Which operators carry a lower bound: two C–H σ bonds and one lone pair of formaldehyde oxide

Formaldehyde oxide (CH₂O₂, SMILES C=[O+][O-], with its heavy atoms numbered from the left). Bond lengths in Å: C–H4, C–H5 1.08. We keep 6 electrons in 5 delocalized RHF/6-31G* orbitals, named by their main parts, and freeze the other 18. Filled in the mean field: 1 = σ(C–H5) + σ(C–H4), 2 = σ(C–H5) − σ(C–H4), 3 = p(O3). Empty: 4 = σ*(C–H5) + σ*(C–H4), 5 = σ*(C–H5) − σ*(C–H4).

Let a_p and b_p remove an up and a down electron from orbital p, and E_pq = a_p†a_q + b_p†b_q. Then H = Σ h_pq E_pq + ½ Σ (pq|rs) (E_pq E_rs − δ_qr E_ps) is defined by these rounded integrals, with h_pq = h_qp and (pq|rs) = (qp|rs) = (rs|pq). Any others are set to zero. That can drop small repulsion integrals. With that and the rounding, this H is only a model of the active space. Energies are in millihartree.
h11 = −2885, h22 = −2625, h33 = −2002, h44 = −1846, h55 = −1770, h12 = 29, h14 = −269, h15 = −2, h24 = −19, h25 = −230, h45 = 16
(11|11) = 602, (11|22) = 549, (11|33) = 221, (11|44) = 543, (11|55) = 527, (22|22) = 549, (22|33) = 229, (22|44) = 509, (22|55) = 536, (33|33) = 687, (33|44) = 212, (33|55) = 235, (44|44) = 530, (44|55) = 505, (55|55) = 559
(12|12) = 156, (13|13) = 5, (14|14) = 108, (15|15) = 50, (23|23) = 2, (24|24) = 77, (25|25) = 118, (34|34) = 3, (45|45) = 120
(11|12) = 2, (11|14) = 91, (11|24) = −2, (11|25) = 48, (11|45) = 3, (22|12) = −2, (22|14) = 40, (22|25) = 47, (33|12) = −14, (33|14) = 18, (33|24) = 10, (33|25) = 35, (33|45) = −10, (44|14) = 51, (44|25) = 9, (44|45) = 2, (55|12) = −3, (55|14) = 45, (55|24) = 2, (55|25) = 65
(12|15) = −19, (12|24) = −64, (12|45) = 121, (13|34) = 3, (14|25) = 83, (15|24) = 53, (15|45) = −37, (24|45) = −74

E₀ is the lowest energy of this finite-basis H for 6 electrons with total spin 0. ⟨H⟩ is linear in the moments γ_pq = ⟨E_pq⟩ and Γ(pq|rs) = ⟨E_pq E_rs⟩ − δ_qr γ_ps, the spin-free one- and two-electron reduced density matrices (RDMs). As H is real, we can take the state to be real, with γ_pq = γ_qp and Γ(pq|rs) = Γ(rs|pq) = Γ(qp|sr). Minimizing ⟨H⟩ over all values of the moments that meet a chosen set of necessary conditions is a semidefinite program, and gives a lower bound (the variational 2-RDM method, or bootstrap).

Our operators are the excitations E_pq, the triplet excitations M_pq = √6 b_p†a_q, the singlet pairs S_pq = b_q a_p + b_p a_q, the triplet pairs T_pq = √6 a_q a_p, the hole pairs S† and T†, and c_p = √2 a_p and c†. The square roots only clear fractions. Averaging a state over all directions of its spin leaves γ and Γ unchanged, so we always do so, for trial states too. Then γ and Γ determine the averages of our operators' products. Normal ordering gives
⟨M_pq†M_rs⟩ = 3δ_pr γ_qs − Γ(qp|rs) − 2Γ(qs|rp)
⟨S_pq†S_rs⟩ = Γ(pr|qs) + Γ(ps|qr)
⟨T_pq†T_rs⟩ = Γ(pr|qs) − Γ(ps|qr)
For holes, add 2δ_pq w_rs + 2δ_rs w_pq − δ_ps w_rq − δ_rq w_ps to each Γ(pq|rs), where w = δ − γ.

The N-representability conditions that we impose are:
- Sum rules, two for the number of electrons and one for the total spin: R = Σ γ_pp − 6, R_pq = Σ_r Γ(pq|rr) − 5γ_pq and V_pq = Σ_r Γ(pr|rq) + γ_pq are zero.
- Box bounds: 0 ≤ γ_pp ≤ 2, 0 ≤ Γ(pp|qq) ≤ 4, and any other γ is within ±1 and Γ within ±2.
- ⟨A†A⟩ ≥ 0 for each single operator A above.
- The square O†O has ⟨O†O⟩ ≥ 0 for every real combination O of the operators in a chosen basis, so that their moment matrix ⟨A†B⟩ is positive semidefinite. It has a block for each type of operator, and the constant 1 counts as type E. Complete blocks give the P (S, T), Q (S†, T†) and G (E, M) conditions.

This H is small enough to diagonalize, so we do that first. To make a trial state, we take the main kets of the exact lowest state, and optimize and round their amplitudes. This trial state, which we don't normalize, gives an upper bound. In its kets, pq creates the singlet pair a_p†b_q† + a_q†b_p†, and pp creates a_p†b_p†.
ψ = 500|11 22 33⟩ − 31|11 33 55⟩ − 27|22 33 44⟩ − 25|11 33 44⟩ + 17|12 33 45⟩ − 11|22 33 55⟩ − 5|14 25 33⟩ + 4|33 44 55⟩
Its energy is U ≈ −9545.673, and its correlation energy, counted from its first ket, is 30. The orbitals hold 1.99, 1.98, 2.00, 0.02 and 0.01 electrons. By the gap we mean U minus the lower bound, and by a gain or loss a rise or fall of the lower bound. We also use E₀ to judge our progress and decide when to stop.

We start with all 111 operators in the basis. The bound is then −9546.323, and the gap is 0.650. Adding the T1 and T2 conditions as well, ⟨O†O + OO†⟩ ≥ 0 for every cubic O, would leave 0.077. The question is which of our operators the bound needs, if we let the gap grow to a limit of about 6.2. Choices are made before rounding, and ties or very near ties are broken arbitrarily. Gains, losses and computed bounds follow from the rounded gaps, so a very small gain or loss shows as zero. Moments, matrix entries, weights and other diagnostics are each rounded from unrounded values, so they can disagree in the last digits, or show as zero when small. Numbers are computed in floating point unless they are called proved. Proved bounds are rounded outwards, and the windows between them come from the printed numbers, as do percentages. By the minimizer we mean the optimal moments, taken near their analytic centre if they aren't unique.

Leaving aside the smallest blocks:
block | operators | gap without it | gap with no other block
E | 26 | 26.32 | 37.8
M | 25 | 2.669 | 66.8
S | 15 | 1.413 | 1619
S† | 15 | 1.490 | 1513
T | 10 | 0.650 | 5538
T† | 10 | 0.651 | 5508

The dual solution is a certificate: it writes ⟨H⟩ as the bound plus nonnegative terms, such as weighted squares. A term's slack is its value in ψ, so the slacks add up to the gap and show where the bound, or ψ, falls short. In a tight certificate, an operator's square can therefore have a large weight only if the operator nearly annihilates ψ. A certificate's split into squares isn't unique, so squares that we quote in different places can come from different splits.

These are some of the certificate's main squares:
weight | operator | slack
319 | E25 + 0.68 E14 + 0.13 E11 − 0.45 + … | 0.06
262 | E24 + 0.76 E15 − 0.08 E54 − 0.06 E21 + … | 0.06
236 | E12 + 0.93 E45 + 0.32 E54 + 0.28 E21 + … | 0.23
112 | M22 + 0.99 M11 + 0.96 M44 + 0.96 M55 + … | 0.001
35 | M25 + 0.98 M14 − 0.1 M52 − 0.09 M41 + … | 0.01
Since E25 takes an electron from the nearly empty orbital 5, it nearly annihilates ψ, and its square averages to only 0.013 there.
Since E24 takes an electron from the nearly empty orbital 4, it nearly annihilates ψ, and its square averages to only 0.0062 there.
The sum M11 + M22 is √6 times the spin-lowering operator of σ(C–H5) + σ(C–H4) and σ(C–H5) − σ(C–H4) together, whose spins largely cancel: its square averages to 0.0024 in ψ, against 0.019 for M22 alone.

Losses from leaving out sum rules instead: the R_pp → 0.000; the other R_pq → 0.000; the spin rules → 0.039; all but R → 0.054.

We first remove the whole of blocks T, c and c†, which leaves a gap of 0.650. We then try removing each operator in turn, and drop E13, E23, E31, E32, E33, E34, E35, E43, E53, M13, M23, M31, M32, M33, M34, M35, M43, M53, S13, S15, S23, S24, S33, S34, S35, S13†, S15†, S23†, S24†, S34†, S35†, T12†, T13†, T15†, T23†, T24†, T34†, T35† and T45†, which add little. That leaves a gap of 0.661. From here we remove one operator at a time. Removing an operator is like adding an infinite ε to its diagonal entry in the moment matrix. As ε grows, the bound falls at the rate Z, the operator's diagonal entry in the certificate's Gram matrix. But Z shrinks as other operators take over, at first over the range r = −Z/(dZ/dε). So Zr is a rough guide to the loss. It is usually too low, and far too low if the others can't take over fully. One extra solve gives Z and r for every operator, from the interior-point solver's Hessian on the central path at a barrier weight of gap/200. The first time, we try every removal by solving again. After that we try the four with the least Zr, five at random, and those that lost least when last tried. We take the one that loses least, and the tables show it with a random sample of the others that we tried.

Next we remove M11, which leaves a gap of 0.685.

With 51 operators left, the gap is 0.685. We try 10 removals, and show 7.
operator | Z | r | Zr | loss
E22 | 33 | 0.00030 | 0.010 | 0.269
E55 | 33 | 0.00030 | 0.010 | 0.348
M22 | 0.86 | 0.011 | 0.009 | 0.014
M44 | 10 | 0.0036 | 0.036 | 0.056
M55 | 10 | 0.0035 | 0.035 | 0.064
S14 | 6.2 | 0.0012 | 0.007 | 0.033
T25† | 31 | 0.013 | 0.40 | 0.135
We remove M22, which flips the spin in σ(C–H5) − σ(C–H4).

With 50 operators left, the gap is 0.699. We try 13 removals, and show 5.
operator | Z | r | Zr | loss
E55 | 33 | 0.00031 | 0.010 | 0.372
S11 | 0.27 | 0.59 | 0.16 | 0.381
S12 | 0.39 | 0.12 | 0.047 | 0.033
S14 | 6.0 | 0.0012 | 0.007 | 0.032
S45 | 69 | 0.00084 | 0.058 | 0.033
We remove S14.
The new minimizer has Γ(11|44) = 0.0128 (0.0161 in ψ) and Γ(25|55) = −0.0006 (0.0000 in ψ; coefficient 130 in ⟨H⟩, counting every term with this moment). For A = S25, B = S14, C = S55 and D = S22,
⟨A†A⟩ = Γ(22|55) + Γ(25|52) = 0.0056
⟨A†B⟩ = Γ(12|45) + Γ(15|42) = −0.00679, ⟨B†B⟩ = Γ(11|44) + Γ(14|41) = 0.0084
⟨A†C⟩ = 2Γ(25|55) = −0.0012, ⟨B†C⟩ = 2Γ(15|45) = −0.0009, ⟨C†C⟩ = 2Γ(55|55) = 0.0226
⟨A†D⟩ = 2Γ(22|25) = −0.008, ⟨B†D⟩ = 2Γ(12|42) = −0.001, ⟨C†D⟩ = 2Γ(25|25) = −0.270, ⟨D†D⟩ = 2Γ(22|22) = 3.95
So O = A + 0.8B + 0.5C + 0.04D has ⟨O†O⟩ = −0.0013, against 0.0021 in ψ.

Next we remove M44, which leaves a gap of 0.763.

With 48 operators left, the gap is 0.763. We try 13 removals, and show 8.
operator | Z | r | Zr | loss
E22 | 31 | 0.00027 | 0.008 | 40.3
E44 | 32 | 0.00029 | 0.009 | 46.1
E54 | 33 | 0.018 | 0.59 | 4.65
E55 | 29 | 0.00026 | 0.008 | 0.349
M45 | 29 | 0.018 | 0.52 | 1.106
M52 | 0.34 | 1.1 | 0.37 | 1.417
M55 | 1.0 | 0.013 | 0.013 | 0.026
S45† | 0.57 | 0.21 | 0.12 | 0.107
We remove M55.

Next we remove M15, which leaves a gap of 0.817.

With 46 operators left, the gap is 0.817. We try 15 removals, and show 9.
operator | Z | r | Zr | loss
1 | 612 | 0.000020 | 0.012 | 1.605
E55 | 35 | 0.00029 | 0.010 | 54.1
M14 | 23 | 0.011 | 0.25 | 1.070
M42 | 0.0084 | 1.7 | 0.014 | 0.023
M51 | 0.0074 | 1.8 | 0.013 | 0.023
S12 | 0.65 | 0.32 | 0.21 | 0.237
S25 | 7.2 | 0.0091 | 0.066 | 0.152
S33† | 150 | 0.00042 | 0.063 | 32.0
S45† | 0.82 | 0.41 | 0.34 | 0.434
We remove M51.
The new minimizer has Γ(22|44) = 0.0195 (0.0178 in ψ) and Γ(25|44) = 0.0017 (0.0000 in ψ; coefficient 18 in ⟨H⟩). For A = M24, B = M54, C = M42 and D = M51,
⟨A†A⟩ = 3γ44 − 2Γ(22|44) − Γ(24|42) = 0.02277
⟨A†B⟩ = −Γ(24|45) − 2Γ(25|44) = −0.00556, ⟨B†B⟩ = 3γ44 − 2Γ(44|55) − Γ(45|54) = 0.0304
⟨A†C⟩ = −3Γ(24|24) = 0.2575, ⟨B†C⟩ = −3Γ(24|54) = 0.001, ⟨C†C⟩ = 3γ22 − 2Γ(22|44) − Γ(24|42) = 5.91
⟨A†D⟩ = −2Γ(14|25) − Γ(15|24) = 0.2565, ⟨B†D⟩ = 3γ14 − 2Γ(14|55) − Γ(15|54) = −0.012, ⟨C†D⟩ = −2Γ(12|45) − Γ(15|42) = 0.015, ⟨D†D⟩ = 3γ11 − 2Γ(11|55) − Γ(15|51) = 5.92
So O = A + 0.17B − 0.043C − 0.04D has ⟨O†O⟩ = −0.00031, against 0.0016 in ψ.

Next we remove M42, which leaves a gap of 0.848.

With 44 operators left, the gap is 0.848. We try 12 removals, and show 8.
operator | Z | r | Zr | loss
1 | 629 | 0.000021 | 0.013 | 1.760
E22 | 38 | 0.00033 | 0.013 | 40.7
M14 | 23 | 0.0087 | 0.20 | 1.054
M24 | 0.75 | 0.023 | 0.017 | 0.028
S25 | 6.5 | 0.0080 | 0.052 | 0.125
S12† | 133 | 0.0030 | 0.40 | 0.444
T14† | 63 | 0.015 | 0.95 | 0.236
T25† | 32 | 0.018 | 0.58 | 0.236
We remove M24. That makes the constant matter more: its loss rises from 1.760 to 7.71.

With 43 operators left, the gap is 0.876. We try 13 removals, and show 6.
operator | Z | r | Zr | loss
1 | 689 | 0.000023 | 0.016 | 7.71
E24 | 261 | 0.062 | 16 | 89.7
M21 | 20 | 0.020 | 0.40 | 0.781
S12 | 0.64 | 0.28 | 0.18 | 0.215
S25 | 6.5 | 0.0073 | 0.047 | 0.107
T25† | 31 | 0.019 | 0.59 | 0.247
We remove S25.
The new minimizer has Γ(22|55) = 0.004 (0.008 in ψ) and Γ(25|55) = −0.0022 (0.0000 in ψ; coefficient 130 in ⟨H⟩). For A = S25, B = S55, C = S44 and D = S22,
⟨A†A⟩ = Γ(22|55) + Γ(25|52) = 0.00183
⟨A†B⟩ = 2Γ(25|55) = −0.00442, ⟨B†B⟩ = 2Γ(55|55) = 0.0320
⟨A†C⟩ = 2Γ(24|54) = −0.0028, ⟨B†C⟩ = 2Γ(45|45) = 0.0088, ⟨C†C⟩ = 2Γ(44|44) = 0.031
⟨A†D⟩ = 2Γ(22|25) = −0.0079, ⟨B†D⟩ = 2Γ(25|25) = −0.268, ⟨C†D⟩ = 2Γ(24|24) = −0.181, ⟨D†D⟩ = 2Γ(22|22) = 3.96
So O = A + 0.4B + 0.2C + 0.04D has ⟨O†O⟩ = −0.00083, against 0.0083 in ψ.

With 42 operators left, the gap is 0.983. We try 15 removals, and show 8.
operator | Z | r | Zr | loss
E22 | 29 | 0.00030 | 0.009 | 168.1
E52 | 3.8 | 2.1 | 8.0 | 11.93
S12 | 0.61 | 0.32 | 0.20 | 0.242
S44 | 44 | 0.011 | 0.48 | 0.891
S45 | 96 | 0.0026 | 0.25 | 0.242
S55 | 33 | 0.011 | 0.36 | 0.811
S11† | 50 | 0.018 | 0.90 | 11.10
T25† | 28 | 0.014 | 0.39 | 0.305
We remove S12, which takes a singlet pair from σ(C–H5) + σ(C–H4) and σ(C–H5) − σ(C–H4).
The new minimizer has Γ(45|54) = −0.002 (0.006 in ψ; coefficient 120 in ⟨H⟩). For A = S45 and B = S12,
⟨A†A⟩ = Γ(44|55) + Γ(45|54) = 0.0082
⟨A†B⟩ = Γ(14|25) + Γ(15|24) = −0.160, ⟨B†B⟩ = Γ(11|22) + Γ(12|21) = 1.98
So O = A + 0.1B has ⟨O†O⟩ = −0.0040, against 0.0010 in ψ.

Next we remove S45, which leaves a gap of 1.225.

With 40 operators left, the gap is 1.225. We try 13 removals, and show 8.
operator | Z | r | Zr | loss
1 | 545 | 0.000024 | 0.013 | 7.44
E15 | 153 | 0.025 | 3.8 | 25.79
E44 | 41 | 0.00046 | 0.019 | 230.2
E55 | 30 | 0.00034 | 0.010 | 178.7
M14 | 26 | 0.021 | 0.55 | 0.994
S11 | 0.13 | 1.7 | 0.22 | 0.445
S12† | 240 | 0.026 | 6.2 | 2.61
T14† | 63 | 0.012 | 0.76 | 0.323
We remove T14†.
The new minimizer has Γ(11|44) = 0.006 (0.016 in ψ) and Γ(22|55) = 0.001 (0.008 in ψ). For A = T14† and B = T25†,
⟨A†A⟩ = 6 − 3γ11 − 3γ44 + Γ(11|44) − Γ(14|41) = 0.001
⟨A†B⟩ = Γ(12|45) − Γ(15|42) = −0.0094, ⟨B†B⟩ = 6 − 3γ22 − 3γ55 + Γ(22|55) − Γ(25|52) = 0.008
So O = A + 0.7B has ⟨O†O⟩ = −0.0082, against 0.00003 in ψ.

Next we remove these, with the gap after each: T25† → 1.548; S11 → 1.824; S22 → 1.922; S44 → 1.922; S55 → 1.922; S25† → 2.047; M25 → 2.986.

With 32 operators left, the gap is 2.986. We try 12 removals, and show 8.
operator | Z | r | Zr | loss
E22 | 29 | 0.00071 | 0.021 | 216.2
E55 | 29 | 0.00072 | 0.021 | 298
M14 | 33 | 0.012 | 0.40 | 0.34
M45 | 31 | 0.052 | 1.6 | 1.64
M52 | 0.052 | 2.5 | 0.13 | 0.26
M54 | 5.5 | 0.082 | 0.45 | 0.90
S14† | 24 | 0.0017 | 0.041 | 12.10
S22† | 113 | 0.18 | 20 | 18.69
We remove M52.
The new minimizer has Γ(14|14) = −0.17 (−0.11 in ψ; coefficient 108 in ⟨H⟩). For A = M14, B = M41 and C = M52,
⟨A†A⟩ = 3γ44 − 2Γ(11|44) − Γ(14|41) = 0.045
⟨A†B⟩ = −3Γ(14|14) = 0.517, ⟨B†B⟩ = 3γ11 − 2Γ(11|44) − Γ(14|41) = 5.94
⟨A†C⟩ = −Γ(14|25) − 2Γ(15|24) = 0.25, ⟨B†C⟩ = −2Γ(12|54) − Γ(14|52) = 0.00, ⟨C†C⟩ = 3γ22 − 2Γ(22|55) − Γ(25|52) = 5.93
So O = A − 0.1B − 0.04C has ⟨O†O⟩ = −0.010, against 0.013 in ψ.

With 31 operators left, the gap is 3.25. We try 10 removals, and show 5.
operator | Z | r | Zr | loss
1 | 537 | 0.000056 | 0.030 | 31.0
E22 | 29 | 0.00075 | 0.022 | 216.1
M41 | 0.082 | 0.65 | 0.053 | 0.07
S14† | 10 | 0.0042 | 0.042 | 12.09
S22† | 115 | 0.13 | 15 | 18.44
We remove M41.
The new minimizer has Γ(14|14) = −0.18 (−0.11 in ψ; coefficient 108 in ⟨H⟩). For A = M14 and B = M41,
⟨A†A⟩ = 3γ44 − 2Γ(11|44) − Γ(14|41) = 0.0433
⟨A†B⟩ = −3Γ(14|14) = 0.537, ⟨B†B⟩ = 3γ11 − 2Γ(11|44) − Γ(14|41) = 5.94
So O = A − 0.1B has ⟨O†O⟩ = −0.0047, against 0.019 in ψ.

With 30 operators left, the gap is 3.32. We try 10 removals, and show 6.
operator | Z | r | Zr | loss
1 | 534 | 0.000057 | 0.030 | 31.1
E22 | 29 | 0.00077 | 0.022 | 216.1
E51 | 0.53 | 1.5 | 0.80 | 1.38
E55 | 29 | 0.00079 | 0.023 | 326
M14 | 0.40 | 0.047 | 0.019 | 0.02
M54 | 6.7 | 0.059 | 0.40 | 0.85
We remove M14.

With 29 operators left, the gap is 3.34. We try 11 removals, and show 9.
operator | Z | r | Zr | loss
1 | 537 | 0.000058 | 0.031 | 31.3
E11 | 43 | 0.0011 | 0.047 | 104.7
E12 | 130 | 0.012 | 1.6 | 7.32
E55 | 29 | 0.00079 | 0.023 | 326
M21 | 35 | 0.056 | 2.0 | 2.99
M45 | 29 | 0.043 | 1.2 | 1.36
M54 | 6.7 | 0.059 | 0.40 | 0.83
S12† | 357 | 0.075 | 27 | 9.59
S45† | 2.2 | 2.2 | 4.8 | 9.58
We remove M54.
The new minimizer has Γ(44|55) = 0.019 (0.007 in ψ) and Γ(45|45) = 0.0113 (0.0084 in ψ; coefficient 120 in ⟨H⟩). For A = M45 and B = M54,
⟨A†A⟩ = 3γ55 − 2Γ(44|55) − Γ(45|54) = 0.022
⟨A†B⟩ = −3Γ(45|45) = −0.034, ⟨B†B⟩ = 3γ44 − 2Γ(44|55) − Γ(45|54) = 0.022
So O = A + B has ⟨O†O⟩ = −0.024, against 0.0081 in ψ.

Next we remove these, with the gap after each: E51 → 5.37; M45 → 6.01.

Every removal that we try now would take the gap past our limit, so we stop. A check of all the removals shows that the cheapest, of E42, would raise it to 8.15. We end with these 26 operators, for which the bound is −9551.68 and the gap is 6.01:
Block E: all but E13, E23, E31, E32, E33, E34, E35, E43, E51 and E53
Block M: M12, M21
Block S†: S11†, S12†, S14†, S22†, S33†, S44†, S45†, S55†

Losses don't add. Two operators that can stand in for each other lose more together than the sum, and two that need each other lose less. We try a random 40 of the 238 pairs that share an orbital or a block. These are the three that lose most relative to the sum, the two that lose least, and two more at random:
A | B | without A | without B | without both
E11 | M12 | 104.5 | 5.30 | 109.5
E15 | E21 | 530 | 115.7 | 541
E15 | E24 | 530 | 338 | 624
E22 | M21 | 216.0 | 5.30 | 221.1
E25 | E52 | 323 | 10.68 | 636
E42 | S44† | 2.14 | 21.90 | 167.3
E45 | E54 | 406 | 274.3 | 2016

For comparison, a greedy search upwards from an empty basis picks these, with the gap after each: M14 and M25 → 5099; M52 → 4572; M44 → 4072; M11 → 3725; M41 → 3471; E12 and E54 → 2994; E42 → 2631; E21 → 2065; E51 → 1705; E45 → 1356; E24 → 1177; E15 → 924; M33 → 807; E33 → 693; the constant → 585; M22 → 511; T15 and T24 → 345; S12 and S45 → 213.8; E11 → 177.8; E44 → 161.8; E25 → 141.5; E41 → 92.2.

The sum-of-squares certificate for the conditions that we chose, rounded to rational numbers and verified in exact arithmetic, proves E₀ ≥ −9551.69. These are some of its main squares:
weight | operator | slack
446 | S12† + 0.09 S45† + … | 0.2
302 | E25 + 0.26 E14 + 0.1 E52 − 0.12 + … | 0.5
241 | E14 + 0.18 E11 + 0.14 E44 − 0.5 + … | 0.5
152 | S22† + 0.85 S11† + 0.11 S44† + 0.1 S55† + … | 0.3
90 | M12 + 0.91 M21 | 0.8
83 | E12 − 0.94 E24 + 0.78 E45 + 0.77 E21 + … | 0.4
To see why S12† and S45† go together, note that S12†|12 33 45⟩ = −2 S45†|11 22 33⟩ and S12†|14 25 33⟩ = S45†|11 22 33⟩. In ψ, |12 33 45⟩, |14 25 33⟩ and |11 22 33⟩ have amplitudes 17, −5 and 500, so they cancel in S12† + 0.078 S45†. Its square averages to 0.00001 in ψ, against 0.012 for S12† alone.

With the trial state, we have proved −9551.69 ≤ E₀ ≤ −9545.67, a window of 6.02, or 20% of ψ's correlation energy. Our earlier diagonalization gave E₀ ≈ −9545.75, so the lower bound is off by 5.94 and the upper by 0.08.